A two-dimensional exciton on an ionized acceptor in a trap: a moment bootstrap for the energy, and which identities to add

Particles 1 and 2 move in the xy plane with masses 1 and 1 and charges −1 and 1, around a fixed particle 3 of charge −1. The distances of 1 and 2 from 3 are a and b, and from each other u. Throughout, ∇² stands for Σ∇ᵢ²/mᵢ and ∇f·∇g for Σ∇ᵢf·∇ᵢg/mᵢ, summed over the moving particles. Harmonic traps of frequencies 1.5 and 4 pull 1 and 2 towards 3. E is the ground-state energy. In units with ħ = 1, in which the Coulomb energy of unit charges at unit distance is 1,
  H = −∇²/2 + V, with V = 1/a − 1/b − 1/u + 9a²/8 + 8b².
A large variational calculation gives E ≈ 1.05236 (computed). The task is to prove a lower bound without a basis set.

The configurations are |a − b| ≤ u ≤ a + b. The cosines of the triangle's angles at 1, 2 and 3 are c₁ = (a² + u² − b²)/(2au), c₂ = (b² + u² − a²)/(2bu) and c = (a² + b² − u²)/(2ab). The lowest state is unique and has no nodes, so it is a function of a, b and u. With Δ = ∇²,
  |∇a|² = 1, |∇b|² = 1, |∇u|² = 2, ∇a·∇b = 0, ∇a·∇u = c₁, ∇b·∇u = c₂, Δa = 1/a, Δb = 1/b, Δu = 2/u.

Let ψ be the lowest state, ⟨X⟩ the mean of X with weight |ψ|², and g = ∇ ln ψ. For any function f, ⟨f(H − E)⟩ = 0, which after integrating by parts reads
  ⟨f|g|²/2 + f(V − E) − Δf/4⟩ = 0.
For any vector field Y, integrating by parts gives
  ⟨Y·g + div Y/2⟩ = 0,
where div(h∇v) = ∇h·∇v + hΔv. Here Y and ∇f must stay bounded near the charges, have no jumps, and grow at most like a power, so that no boundary term is left. The bootstrap keeps a few of these identities, forgets that they come from a wave function, and allows any probability distribution of the configuration and of g that satisfies them. The bound is the lowest energy of any allowed distribution. An identity that this distribution already satisfies can't improve it alone. One that it violates may not either, if other distributions tie with it. To prove a bound, add the identities with multipliers, so that f and Y become sums, and κ multiplies the virial theorem, ⟨|g|²/2 − V′/2⟩ = 0, where V′ is the derivative of V with respect to a dilation, which multiplies each term by its degree in length. Completing the square in g gives
  ⟨f(V − E) − κV′/2 − Δf/4 + div Y/2 − |Y|²/(2(f + κ))⟩ ≤ 0, provided that f ≥ 0 and f + κ ≥ 0.
So if the function in these brackets is nowhere negative with E₀ in place of E, then (E − E₀)⟨f⟩ ≥ 0, and E ≥ E₀. “Proved” means that this was verified rigorously for all configurations by Bernstein subdivision. Proved bounds are rounded down, and the gaps and their percentages come from the bounds and E as printed. Limits are for ε → 0⁺, and a vanishing probability can still add to a mean that is large there. The distributions are rounded, so they meet even the kept identities only to within about 3% of their terms.

Each round scans a list of 28 simple identities for single additions, taking each f with its matching Y. It also looks for groups, by adding all the identities up to some degree and, if they gain, dropping the least useful in turn. It sets aside additions that gain too little, are numerically doubtful, or would bring more than 8 new identities or 20 in all. Of the rest it keeps the one with the largest estimate of ln(old gap/new gap)/(n + 1), even if another has a better bound. Here n is the number of identities added, and the gap is to the computed E. Any other additions shown are picked afterwards, and only if their bounds are worse and don't nearly tie. The tests on the distributions also come afterwards, and play no part in the choice.

Start with (1), (2), (3) and (4):
  (1) f = 1: ⟨|g|²⟩/2 + ⟨1/a⟩ − ⟨1/b⟩ − ⟨1/u⟩ + 9⟨a²⟩/8 + 8⟨b²⟩ − E = 0.
  (2) Y = ∇a: ⟨∇a·g⟩ + ⟨1/a⟩/2 = 0.
  (3) Y = ∇b: ⟨∇b·g⟩ + ⟨1/b⟩/2 = 0.
  (4) Y = ∇u: ⟨∇u·g⟩ + ⟨1/u⟩ = 0.
With f = 1 and Y = −0.3∇a + 2.1∇b + ∇u, E ≥ −2.8 is proved, which leaves a gap of 3.9 to the computed E.
The allowed distribution with the lowest energy is about this one (computed), which no wave function has:
  probability 1 at a = 0.72, b = 0.16, u = 0.88 (in line on opposite sides of 3), with g = 0.3∇a − 2.1∇b − ∇u
  probability 2.7ε at a = 0.5 + ε, b = 0.5, u = ε (particles 1 and 2 together), with g = 0.3∇a − 2.1∇b − ∇u

Round 1. Some of the candidate identities, tested on this distribution with E = −2.8:
  (5) f = u: ⟨u|g|²⟩/2 − ⟨1/u⟩/2 − 1 + ⟨u/a⟩ − ⟨u/b⟩ + 9⟨a²u⟩/8 + 8⟨b²u⟩ − E⟨u⟩ = 0.
    Here the left side is 4.44 − 1.92 − 1.00 + 1.22 − 5.50 + 0.51 + 0.18 + 2.46 ≈ 0.39.
  (6) Y = u∇a: ⟨u∇a·g⟩ + ⟨u/a⟩/2 + ⟨c₁⟩/2 = 0.
    Here the left side is −0.616 + 0.611 + 0.500 ≈ 0.495.
  (7) Y = u∇b: ⟨u∇b·g⟩ + ⟨u/b⟩/2 + ⟨c₂⟩/2 = 0.
    Here the left side is −2.73 + 2.75 + 0.50 ≈ 0.52.
  (8) Y = u∇u: ⟨u∇u·g⟩ + 2 = 0.
    Here the left side is −3.34 + 2.00 ≈ −1.34.
  (9) f = b: ⟨b|g|²⟩/2 − ⟨1/b⟩/4 − 1 + ⟨b/a⟩ − ⟨b/u⟩ + 9⟨a²b⟩/8 + 8⟨b³⟩ − E⟨b⟩ = 0.
    Here the left side is 0.81 − 1.56 − 1.00 + 0.22 − 1.53 + 0.09 + 0.03 + 0.45 ≈ −2.49.
  (10) Y = b∇a: ⟨b∇a·g⟩ + ⟨b/a⟩/2 = 0.
    Here the left side is −0.112 + 0.111 ≈ −0.001.
  (11) Y = b∇b: ⟨b∇b·g⟩ + 1 = 0.
    Here the left side is −0.50 + 1.00 ≈ 0.50.
  (12) Y = b∇u: ⟨b∇u·g⟩ + ⟨b/u⟩ + ⟨c₂⟩/2 = 0.
    Here the left side is −0.61 + 1.53 + 0.50 ≈ 1.42.
  (13) f = a: ⟨a|g|²⟩/2 − ⟨1/a⟩/4 + 1 − ⟨a/b⟩ − ⟨a/u⟩ + 9⟨a³⟩/8 + 8⟨ab²⟩ − E⟨a⟩ = 0.
    Here the left side is 3.64 − 0.35 + 1.00 − 4.50 − 2.17 + 0.42 + 0.15 + 2.02 ≈ 0.21.
  (14) Y = a∇b: ⟨a∇b·g⟩ + ⟨a/b⟩/2 = 0.
    Here the left side is −2.23 + 2.25 ≈ 0.02.
  (15) Y = a∇a: ⟨a∇a·g⟩ + 1 = 0.
    Here the left side is −0.50 + 1.00 ≈ 0.50.
Adding identities to those kept so far would give (computed):
  (5), (6), (7) and (8): E ≥ −1.4
  (9), (10), (11) and (12): E ≥ −2.2
  (8), (11), (12), (13), (14) and (15): E ≥ 0.1
Keep (8), (11), (12), (13), (14) and (15). Leaving one of them out would give, for example (computed):
  (8), (11), (12), (13) and (14) alone: E ≥ −0.8
  (8), (11), (12), (13) and (15) alone: E ≥ −0.3
With f = 1 + a and Y = (3.8a − 0.9)∇a + (2 + 2a + 2.4b)∇b + (1 + b − 0.8u)∇u, E ≥ 0.08 is proved, which leaves a gap of 0.97.
The allowed distribution with the lowest energy is about this one (computed), which no wave function has:
  probability 0.72 at a = 0.938, b = 0.218, u = 0.962 (90° apart as seen from 3), with g = −1.37∇a − 2.27∇b − 0.23∇u
  probability 0.28 at a = 0.28, b = 0.56, u = 0.28 (in line on the same side of 3), with g = −0.13∇a − 3.05∇b − 1.04∇u
  probability 1.4ε² at a = ε + ε², b = ε², u = ε (both at 3, in line on the same side of 3), with g = 0.9∇a − 2∇b − ∇u
  probability 0.73ε at a = 0.3, b = 0.3 + ε, u = ε (particles 1 and 2 together), with g = −0.18∇a − 2.55∇b − ∇u
  probability 0.61ε² at a = ε, b = ε + ε², u = ε² (both at 3, in line on the same side of 3), with g = 0.9∇a − 2∇b − ∇u
  probability 0.43ε at a = 1.2 + ε, b = ε, u = 1.2 (particle 2 at 3, in line on the same side of 3), with g = −1.66∇a − 2∇b − 0.018∇u

Round 2. Some of the candidate identities, tested on this distribution with E = 0.08:
  (10) as above.
    Here the left side is −0.108 + 0.364 ≈ 0.256.
  (16) Y = a∇u: ⟨a∇u·g⟩ + ⟨a/u⟩ + ⟨c₁⟩/2 = 0.
    Here the left side is −1.94 + 1.20 + 0.21 ≈ −0.53.
  (17) Y = ab∇b: ⟨ab∇b·g⟩ + ⟨a⟩ = 0.
    Here the left side is −0.521 + 0.754 ≈ 0.233.
  (18) The virial theorem, from ⟨[H, G]⟩ = 0 for the generator G of dilations: ⟨|g|²⟩/2 + ⟨1/a⟩/2 − ⟨1/b⟩/2 − ⟨1/u⟩/2 − 9⟨a²⟩/8 − 8⟨b²⟩ = 0.
    Here the left side is 5.33 + 0.88 − 2.82 − 1.54 − 0.74 − 0.98 ≈ 0.13.
  (6) as above.
    Here the left side is −1.03 + 0.51 + 0.21 ≈ −0.31.
Adding identities to those kept so far would give (computed):
  (10): E ≥ 0.24
  (16): E ≥ 0.18
  (17): E ≥ 0.35
  (18): no gain (meaning under about 1% of what is left to gain)
  (6): no gain
Keep (17). With f = 1 + 1.3a and Y = (4.5a − 1.2)∇a + (2 + 2.6a + 0.5b + 4ab)∇b + (1 + 1.3b − 0.9u)∇u, E ≥ 0.33 is proved, which leaves a gap of 0.72.
The allowed distribution with the lowest energy is about this one (computed), which no wave function has:
  probability 0.86 at a = 0.815, b = 0.362, u = 0.853 (83° apart as seen from 3), with g = −1.2∇a − 2.66∇b − 0.34∇u
  probability 0.14 at a = 0.14, b = 0.3, u = 0.16 (in line on the same side of 3), with g = 0.48∇a − 2.27∇b − 1.05∇u
  probability 2.1ε at a = 0.3 + ε, b = ε, u = 0.3 (particle 2 at 3, in line on the same side of 3), with g = −0.11∇a − 2∇b − 0.53∇u
  probability 0.76ε at a = 1.8 + ε, b = ε, u = 1.8 (particle 2 at 3, in line on the same side of 3), with g = −2.07∇a − 2∇b + 0.19∇u
  probability 0.57ε at a = 0.3, b = 0.3 + ε, u = ε (particles 1 and 2 together), with g = −0.11∇a − 2.37∇b − ∇u
  probability 0.44ε² at a = ε, b = ε + ε², u = ε² (both at 3, in line on the same side of 3), with g = 1.2∇a − 2∇b − ∇u

Round 3. Some of the candidate identities, tested on this distribution with E = 0.33:
  (16) as above.
    Here the left side is −1.92 + 1.12 + 0.32 ≈ −0.48.
  (10) as above.
    Here the left side is −0.405 + 0.341 ≈ −0.064.
  (18) as above.
    Here the left side is 5.26 + 1.03 − 2.85 − 1.45 − 0.65 − 1.00 ≈ 0.34.
  (6) as above.
    Here the left side is −1.07 + 0.53 + 0.32 ≈ −0.22.
Adding identities to those kept so far would give (computed):
  (16): E ≥ 0.47
  (10): no gain
  (18): E ≥ 0.36
  (6): no gain
Keep (16). With f = 1 + 0.85a and Y = (3.9a − 1.28)∇a + (2.01 + 1.7a + 0.4b + 3.3ab)∇b + (1 − 0.5a + 1.35b − 0.54u)∇u, E ≥ 0.44 is proved, which leaves a gap of 0.61.

Round 4. Some of the candidate identities:
  (19) Y = au∇u: ⟨au∇u·g⟩ + 2⟨a⟩ + ⟨uc₁⟩/2 = 0.
Adding identities to those kept so far would give (computed):
  (5), (6) and (7): E ≥ 0.48
  (9) and (10): no gain
  (19): E ≥ 0.57
Keep (19). With f = 1 + 0.765a and Y = (3.7a − 1.178)∇a + (2.01 + 1.53a + 0.9b + 2ab)∇b + (1 − 0.66a + 1.43b − 0.78u + 0.5au)∇u, E ≥ 0.55 is proved, which leaves a gap of 0.50.
One more round was tried, but did not end in a better proved bound.

With 13 identities, the gap is 13% of the first one.